Temple and Schur bounds for Fe₄ as a sulfide-bridged cubane

All 4 sites are Fe³⁺ (s = 5/2). H = Σ J Sᵢ·Sⱼ over 6 bonds (model values, cm⁻¹):
J = 330 on 1–4
J = 300 on 1–2, 1–3
J = 200 on 2–3, 3–4
J = 150 on 2–4
Bound E(S), the lowest energy of total spin S, and find the ground state's spin.

Bounds are rounded outwards (lower ones down, upper ones up), and the squared elements w and the terms of Schur's sum are rounded up. Errors and differences come from the printed numbers.

With S(…) summing spins, H is H₀ = 150 S₂·S₄ + 200 S(2,4)·S₃ + 300 S₁·S(2,3,4) plus V = 30 S₁·S₄. If S(2,4) and S(2,3,4) have spins a and b, H₀ has Kambe's levels ε = −25 a(a+1) − 50 b(b+1) + 150 S(S+1) − 3500. Also 30 S₁·S₄ ≥ −30×(5/2)×(5/2 + 1) = −262.5.

By Weyl, a sector's nth level is at least its nth ε − 262.5; ρ is this bound for n = 2. Its first Kambe state has ⟨H⟩ = η ≥ E, where each bond of V adds J × projection factors × the dot product of the groups it joins. V's squared elements w to other states follow from 6j symbols, and only nonzero ones are listed. Temple gives E ≥ η − Σw/(ρ − η) if η < ρ. The Schur complement gives E ≥ L if L < ρ and Σ w/(ε − 262.5 − L) ≤ η − L.

S = 1, 15 multiplets: (a, b) = (5, 7/2) at ε = −4737.5, (4, 7/2) at −4487.5, (5, 5/2) at −4387.5, (3, 7/2) at −4287.5, …
  η = −4737.5 + 30×(37/63)×(−45/4) = −34550/7, between −4935.715 and −4935.714, and ρ = −4750.
  To (4, 7/2) at −4487.5: w = 30²×100/49 < 1837
  To (5, 5/2) at −4387.5: w = 30²×75/98 < 688.8
  To (4, 5/2) at −4137.5: w = 30²×275/294 < 841.9
  Temple: E ≥ −4935.715 − 3367.7/185.714 ≥ −4953.85.
  Schur: L = −4948.8 works, as 1837/198.8 + 688.8/298.8 + 841.9/548.8 ≤ 9.241 + 2.306 + 1.535 = 13.082 ≤ 13.085.

S = 0, 6 multiplets: (a, b) = (5, 5/2) at ε = −4687.5, (4, 5/2) at −4437.5, (3, 5/2) at −4237.5, (2, 5/2) at −4087.5, …
  η = −4687.5 + 30×(6/7)×(−35/4) = −4912.5, and ρ = −4700.
  To (4, 5/2) at −4437.5: w = 30²×275/144 < 1719
  Temple: E ≥ −4912.5 − 1719/212.5 ≥ −4920.59.
  Schur: L = −4920.31 works, as 1719/220.31 ≤ 7.803 ≤ 7.81.

Diagonalization certifies −4944.5370 ≤ E(1) ≤ −4944.5369. Errors from that upper end, relative to η − E ≈ −4935.714 + 4944.5369 = 8.8229, with Schur and Ritz keeping the lowest Kambe states exactly:
  Weyl: ≥ −5000 (629%)
  Temple: ≥ −4953.85 (106%)
  1 state: ≥ −4948.8 (48%), ≤ −4935.714 (100%)
  2 states: ≥ −4945.39 (9.7%), ≤ −4941.64 (33%)
  3 states: ≥ −4944.76 (2.5%), ≤ −4943.60 (11%)
  6 states: ≥ −4944.551 (0.16%), ≤ −4944.470 (0.76%)
  9 states: ≥ −4944.5375 (<0.01%), ≤ −4944.5347 (0.025%)
Second-order perturbation theory, −4935.714 − 1837/250 − 688.8/350 − 841.9/600 ≈ −4946.43, is too low by 21% of η − E.

For other spins Weyl gives E(2) ≥ −4850 from (5, 9/2), E(3) ≥ −4500 from (5, 11/2), E(4) ≥ −3950 from (5, 13/2), and no less for the rest. So S = 1 is lowest, by between −4920.31 + 4944.5369 = 24.2269 and −4912.5 + 4944.537 = 32.037 cm⁻¹.